A lower bound worked in full for acrylic acid (C₃H₄O₂), (4e, 4o)

The model geometry is planar Cs, with these bond lengths in Å: C1–C2 1.33; C2–C3 1.48; C3–O1 1.34; C3–O2 1.20; C1–H1 1.08; C1–H2 1.08; C2–H3 1.08; O1–H4 0.97. Angles: C3–C2–C1 121°, O1–C3–C2 112°, O2–C3–C2 126°, H3–C2–C1 123°, H1–C1–C2 120°, H2–C1–C2 122°, H4–O1–C3 110°. Dihedrals: O1–C3–C2–C1 180°, C3–C2–C1–H1 0°, H4–O1–C3–C2 180°. H is the Coulomb Hamiltonian of 4 electrons in the 4 natural orbitals of a ¹A′ CASSCF/cc-pVDZ solution, with 17 inner orbitals (15 a′, 2 a″) kept full.

Orbitals (Cs labels; main atomic weights):
1 (a′): σ(C2–C3); C2 2p 39%, C3 2p 31%
2 (a″): π(C3–O2); O2 2p 70%, C3 2p 26%
3 (a″): π*(C3–O2); C3 2p 57%, O2 2p 28%
4 (a′): σ*(C2–C3); C2 2p 31%, C3 2p 23%, C3 2s 22%

With E_pq = Σ_σ a†_pσ a_qσ, and leaving out the constant energy of the nuclei and inner orbitals, H = Σ h_pq E_pq + ½ Σ (pq|rs)(E_pq E_rs − δ_qr E_ps). The integrals below, rounded to whole millihartrees (mEh), define this finite model, whose lower bounds say nothing about the continuum. Those not related to them by permutation symmetry are zero.
h₁₁ = −2144, h₂₂ = −1801, h₃₃ = −1398, h₄₄ = −1147, h₁₄ = −160, h₂₃ = −4
(11|11) = 713, (22|22) = 603, (33|33) = 567, (44|44) = 736, (11|22) = 345, (11|33) = 413, (11|44) = 698, (22|33) = 555, (22|44) = 356, (33|44) = 429
(12|12) = 9, (13|13) = 24, (14|14) = 171, (23|23) = 170, (24|24) = 8, (34|34) = 23
(11|14) = 22, (11|23) = −77, (12|13) = −14, (12|24) = 8, (12|34) = −13, (13|24) = −12, (13|34) = 22, (14|22) = 73, (14|23) = −27, (14|33) = 97, (14|44) = 20, (22|23) = 131, (23|33) = 69, (23|44) = −82, (24|34) = −13

Enclose its lowest singlet energy E by a trial state and a certificate short enough to check.

Energy bounds are rounded outwards (lower ones down, upper ones up), and floors on eigenvalues and the certificate's constant are rounded down. Gaps come from the printed energies.

The determinant Φ with occupations |2200⟩ has E₀ = 2h₁₁ + 2h₂₂ + (11|11) + (22|22) + 4(11|22) − 2(12|12) = −5212. These orthogonal functions have its spin:
E₃₂²Φ/2, with coupling to Φ (23|23) = 170, lies −2h₂₂ + 2h₃₃ − (22|22) + (33|33) − 4(11|22) + 4(11|33) + 2(12|12) − 2(13|13) = 1012 above it
E₄₁²Φ/2, with coupling to Φ (14|14) = 171, lies −2h₁₁ + 2h₄₄ − (11|11) + (44|44) − 4(11|22) + 4(22|44) + 2(12|12) − 2(24|24) = 2063 above it
On Φ and these, H − E₀ has the lower triangle [0; 170, 1012; 171, 0, 2063]. The coefficients 1, −0.16, −0.08 give E ≤ −5212 − 42.6496/1.032 ≤ −5253.32. Full CI, which is numerically exact, gives E ≤ −5255.235, so the correlation energy E₀ − E is 43.235 mEh.

On 4 electrons, H is a sum over pairs of K = (h + h′)/3 + v, where h and h′ act on the pair's two electrons and v is their repulsion. A singlet has on average 3 singlet and 3 triplet pairs. Each costs at least K's lowest eigenvalue for its spin (the D condition). The normalized pair 11 has 2×(−2144)/3 + 713 = −716.3, and 12 has (−2144 − 1801)/3 + 345 ± 9. Here are K's blocks, as rounded lower triangles, each with a floor on its eigenvalues that was proved by exact elimination.
Singlet 11, 14, 22, 23, 33, 44: [−716.3; −44.3, −228.0; 9.0, 11.3, −597.7; −19.8, −25.0, 183.4, −341.3; 24.0, 31.1, 170.0, 95.7, −365.0; 171.0, −47.1, 8.0, −18.4, 23.0, −28.7] ≥ −761.9
Singlet 12, 13, 24, 34: [−961.0; −92.3, −743.7; 27.7, −40.0, −618.7; −39.0, 65.7, −96.3, −396.3] ≥ −995.6
Triplet 12, 13, 24, 34: [−979.0; −64.3, −791.7; −11.7, 14.0, −634.7; 15.0, −21.7, −70.3, −442.3] ≥ −999.2
Triplet 14, 23: [−570.0; −1.0, −681.3] ≥ −681.4
So E ≥ −3×995.6 − 3×999.2 = −5984.4, a gap of 1687% of the correlation energy.

Holes give the Q condition. The full shell has the Fock elements F₁₁ = −2144 + 713 + 2×345 − 9 + 2×413 − 24 + 2×698 − 171 = 1277, F₂₂ = −1801 + 603 + 2×345 − 9 + 2×555 − 170 + 2×356 − 8 = 1127, F₃₃ = −1398 + 567 + 2×413 − 24 + 2×555 − 170 + 2×429 − 23 = 1746, F₄₄ = −1147 + 736 + 2×698 − 171 + 2×356 − 8 + 2×429 − 23 = 2353, F₁₄ = 192 and F₂₃ = −95, and the energy tr(h + F) = 13. Its 4 holes have −F for h and the same repulsion, and form 3 singlet and 3 triplet pairs.
Singlet 11, 14, 22, 23, 33, 44: [−138.3; −59.4, −341.0; 9.0, 11.3, −148.3; −19.8, −25.0, 230.0, −232.7; 24.0, 31.1, 170.0, 142.4, −597.0; 171.0, −62.2, 8.0, −18.4, 23.0, −832.7] ≥ −879.4
Singlet 12, 13, 24, 34: [−447.3; −59.3, −570.7; 17.0, −40.0, −796.0; −39.0, 55.0, −63.3, −914.3] ≥ −946.4
Triplet 12, 13, 24, 34: [−465.3; −31.3, −618.7; −1.0, 14.0, −812.0; 15.0, −11.0, −37.3, −960.3] ≥ −969.8
Triplet 14, 23: [−683.0; −1.0, −572.7] ≥ −683.1
So E ≥ 13 − 3×946.4 − 3×969.8 = −5735.6, a gap of 1111%.

Subtracting squares first does better. Let γ_pq = ⟨E_pq⟩ and Γ_pq,rs = Σ_στ ⟨a†_pσ a†_qτ a_sτ a_rσ⟩ = Γ_qp,sr = Γ_rs,pq in a real state, so that ⟨H⟩ = Σ h_pq γ_pq + ½ Σ (pr|qs) Γ_pq,rs. ‖B‖² is ⟨B†B⟩ summed over any spin components, P†_pq = a†_p↑a†_q↓ + a†_q↑a†_p↓ (one term if p = q), and σ_pq = a†_p σ a_q with Pauli's matrices.
s₁ = ‖P†₂₂ + 0.36P†₂₃ + 0.17P†₃₃‖² = 1.2881 − 1.1296γ₂₂ − 0.1585γ₃₃ − 0.8424γ₂₃ + 0.5Γ₂₂,₂₂ + 0.1296Γ₂₃,₂₃ + 0.1296Γ₂₃,₃₂ + 0.01445Γ₃₃,₃₃ + 0.72Γ₂₂,₂₃ + 0.17Γ₂₂,₃₃ + 0.1224Γ₂₃,₃₃
s₂ = ‖P†₁₄ − 0.46P†₁₁‖² = 2.2116 − 1.2116γ₁₁ − γ₄₄ + 0.92γ₁₄ + 0.1058Γ₁₁,₁₁ + Γ₁₄,₁₄ + Γ₁₄,₄₁ − 0.92Γ₁₁,₁₄
s₃ = ‖P†₁₁ + 0.09P†₄₄ + 0.07P†₃₃ + 0.04P†₂₂‖² = 1.0146 − γ₁₁ − 0.0016γ₂₂ − 0.0049γ₃₃ − 0.0081γ₄₄ + 0.5Γ₁₁,₁₁ + 0.0008Γ₂₂,₂₂ + 0.00245Γ₃₃,₃₃ + 0.00405Γ₄₄,₄₄ + 0.04Γ₁₁,₂₂ + 0.07Γ₁₁,₃₃ + 0.09Γ₁₁,₄₄ + 0.0028Γ₂₂,₃₃ + 0.0036Γ₂₂,₄₄ + 0.0063Γ₃₃,₄₄
s₄ = ‖σ₁₄ − 0.09σ₄₁ − 0.06σ₂₃ + 0.03σ₃₂‖² = 0.0243γ₁₁ + 0.0027γ₂₂ + 0.0108γ₃₃ + 3γ₄₄ − 2.0162Γ₁₄,₁₄ − 1.0081Γ₁₄,₄₁ − 0.009Γ₂₃,₂₃ − 0.0045Γ₂₃,₃₂ + 0.54Γ₁₁,₄₄ − 0.1416Γ₁₂,₃₄ − 0.0708Γ₁₂,₄₃ + 0.2508Γ₁₃,₂₄ + 0.1254Γ₁₃,₄₂ + 0.0108Γ₂₂,₃₃
s₅ = ‖E₁₄ + 0.09E₄₁ − 0.07E₂₃ − 0.05E₃₂‖² = 0.0081γ₁₁ + 0.0025γ₂₂ + 0.0049γ₃₃ + γ₄₄ + 1.0081Γ₁₄,₄₁ + 0.0074Γ₂₃,₃₂ + 0.18Γ₁₁,₄₄ − 0.1126Γ₁₂,₄₃ − 0.149Γ₁₃,₄₂ + 0.007Γ₂₂,₃₃
s₆ = ‖E₁₂ − 0.93E₁₃ − 0.29E₄₃‖² = γ₂₂ + 0.949γ₃₃ − 1.86γ₂₃ + Γ₁₂,₂₁ + 0.8649Γ₁₃,₃₁ + 0.0841Γ₃₄,₄₃ − 1.86Γ₁₂,₃₁ − 0.58Γ₁₃,₂₄ + 0.5394Γ₁₃,₃₄
s₇ = ‖σ₂₂ − 0.39σ₁₄‖² = 3γ₂₂ + 0.4563γ₄₄ − 0.3042Γ₁₄,₁₄ − 0.1521Γ₁₄,₄₁ − 3Γ₂₂,₂₂ + 1.56Γ₁₂,₂₄ + 0.78Γ₁₂,₄₂
s₈ = ‖σ₂₃ − 0.16σ₃₂ + 0.06σ₁₄ + 0.01σ₄₁‖² = 0.0003γ₁₁ + 0.0768γ₂₂ + 3γ₃₃ + 0.0108γ₄₄ − 0.0074Γ₁₄,₁₄ − 0.0037Γ₁₄,₄₁ − 2.0512Γ₂₃,₂₃ − 1.0256Γ₂₃,₃₂ − 0.0036Γ₁₁,₄₄ − 0.0016Γ₁₂,₃₄ − 0.0008Γ₁₂,₄₃ − 0.2336Γ₁₃,₂₄ − 0.1168Γ₁₃,₄₂ + 0.96Γ₂₂,₃₃
s₉ = ‖E₁₃ + 0.78E₁₂ − 0.52E₄₃‖² = 0.6084γ₂₂ + 1.2704γ₃₃ + 1.56γ₂₃ + 0.6084Γ₁₂,₂₁ + Γ₁₃,₃₁ + 0.2704Γ₃₄,₄₃ + 1.56Γ₁₂,₃₁ − 0.8112Γ₁₃,₂₄ − 1.04Γ₁₃,₃₄

In ⟨H⟩ − 516.8s₁ − 100.1s₂ − 166s₃ − 127s₄ − 339s₅ − 21.9s₆ − 8.9s₇ − 24s₈ − 10s₉, these coefficients change:
constant: −1.2881×516.8 − 2.2116×100.1 − 1.0146×166 ≥ −1055.5
γ₁₁: −2144 + 1.2116×100.1 + 166 − 0.0243×127 − 0.0081×339 − 0.0003×24 ≈ −1862.56
γ₂₂: −1801 + 1.1296×516.8 + 0.0016×166 − 0.0027×127 − 0.0025×339 − 21.9 − 3×8.9 − 0.0768×24 − 0.6084×10 ≈ −1274.67
γ₃₃: −1398 + 0.1585×516.8 + 0.0049×166 − 0.0108×127 − 0.0049×339 − 0.949×21.9 − 3×24 − 1.2704×10 ≈ −1423.79
γ₄₄: −1147 + 100.1 + 0.0081×166 − 3×127 − 339 − 0.4563×8.9 − 0.0108×24 ≈ −1769.88
γ₁₄: −320 − 0.92×100.1 ≈ −412.09
γ₂₃: −8 + 0.8424×516.8 + 1.86×21.9 − 1.56×10 ≈ 452.49
Γ₁₁,₁₁: 356.5 − 0.1058×100.1 − 0.5×166 ≈ 262.91
Γ₁₂,₂₁: 9 − 21.9 − 0.6084×10 ≈ −18.98
Γ₁₃,₃₁: 24 − 0.8649×21.9 − 10 ≈ −4.94
Γ₁₄,₁₄: 698 − 100.1 + 2.0162×127 + 0.3042×8.9 + 0.0074×24 ≈ 856.84
Γ₁₄,₄₁: 171 − 100.1 + 1.0081×127 − 1.0081×339 + 0.1521×8.9 + 0.0037×24 ≈ −141.37
Γ₂₂,₂₂: 301.5 − 0.5×516.8 − 0.0008×166 + 3×8.9 ≈ 69.67
Γ₂₃,₂₃: 555 − 0.1296×516.8 + 0.009×127 + 2.0512×24 ≈ 538.39
Γ₂₃,₃₂: 170 − 0.1296×516.8 + 0.0045×127 − 0.0074×339 + 1.0256×24 ≈ 125.7
Γ₃₃,₃₃: 283.5 − 0.01445×516.8 − 0.00245×166 ≈ 275.63
Γ₃₄,₄₃: 23 − 0.0841×21.9 − 0.2704×10 ≈ 18.45
Γ₄₄,₄₄: 368 − 0.00405×166 ≈ 367.33
Γ₁₁,₁₄: 44 + 0.92×100.1 ≈ 136.09
Γ₁₁,₂₂: 9 − 0.04×166 = 2.36
Γ₁₁,₃₃: 24 − 0.07×166 = 12.38
Γ₁₁,₄₄: 171 − 0.09×166 − 0.54×127 − 0.18×339 + 0.0036×24 ≈ 26.55
Γ₁₂,₂₄: 16 − 1.56×8.9 ≈ 2.12
Γ₁₂,₃₁: −28 + 1.86×21.9 − 1.56×10 ≈ −2.87
Γ₁₂,₃₄: −24 + 0.1416×127 + 0.0016×24 ≈ −5.98
Γ₁₂,₄₂: 146 − 0.78×8.9 ≈ 139.06
Γ₁₂,₄₃: −54 + 0.0708×127 + 0.1126×339 + 0.0008×24 ≈ −6.82
Γ₁₃,₂₄: −26 − 0.2508×127 + 0.58×21.9 + 0.2336×24 + 0.8112×10 ≈ −31.43
Γ₁₃,₃₄: 44 − 0.5394×21.9 + 1.04×10 ≈ 42.59
Γ₁₃,₄₂: −54 − 0.1254×127 + 0.149×339 + 0.1168×24 ≈ −16.61
Γ₂₂,₂₃: 262 − 0.72×516.8 ≈ −110.1
Γ₂₂,₃₃: 170 − 0.17×516.8 − 0.0028×166 − 0.0108×127 − 0.007×339 − 0.96×24 ≈ 54.89
Γ₂₂,₄₄: 8 − 0.0036×166 ≈ 7.4
Γ₂₃,₃₃: 138 − 0.1224×516.8 ≈ 74.74
Γ₃₃,₄₄: 23 − 0.0063×166 ≈ 21.95
Sharing each, unrounded, among its equal moments gives new integrals, and a new K.
Singlet 11, 14, 22, 23, 33, 44: [−715.89; −0.90, −495.34; 2.36, 11.31, −710.45; −19.80, −25.00, 28.80, −235.39; 12.38, 31.11, 54.89, 159.50, −397.94; 26.55, −68.85, 7.40, −18.38, 21.95, −445.26] ≥ −720.18
Singlet 12, 13, 24, 34: [−719.73; −3.02, −687.39; 1.91, −24.02, −650.85; −6.40, 49.61, −19.59, −617.10] ≥ −720.15
Triplet 12, 13, 24, 34: [−681.76; −0.15, −677.51; 0.21, −7.41, −666.85; 0.42, −7.02, 6.41, −654.01] ≥ −681.78
Triplet 14, 23: [−212.59; −1.00, −486.79] ≥ −486.80
So E ≥ −1055.5 − 3×720.18 − 3×681.78 = −5261.38, a gap of 14%, and with the short trial state −5261.38 ≤ E ≤ −5253.32.

What each square buys, with the weights optimized afresh each time:
square | E ≥ with those up to it | E ≥ with all but it
s₁ | −5342.1 | −5524
s₂ | −5332.1 | −5290.6
s₃ | −5298.7 | −5325.2
s₄ | −5288.9 | −5271.3
s₅ | −5279.7 | −5277.3
s₆ | −5276.1 | −5276.5
s₇ | −5263.7 | −5270.2
s₈ | −5262.6 | −5263.7
s₉ | −5261.2 | −5262.6

A semidefinite program over all squares of aa, a†a† and a†a (DQG) certifies −5256.621 (a gap of 3.2%, in 0.04 s). Adding T1 and T2′, the sums of two squares of cubic operators whose three-electron terms cancel, gives −5255.236 (exact but for rounding).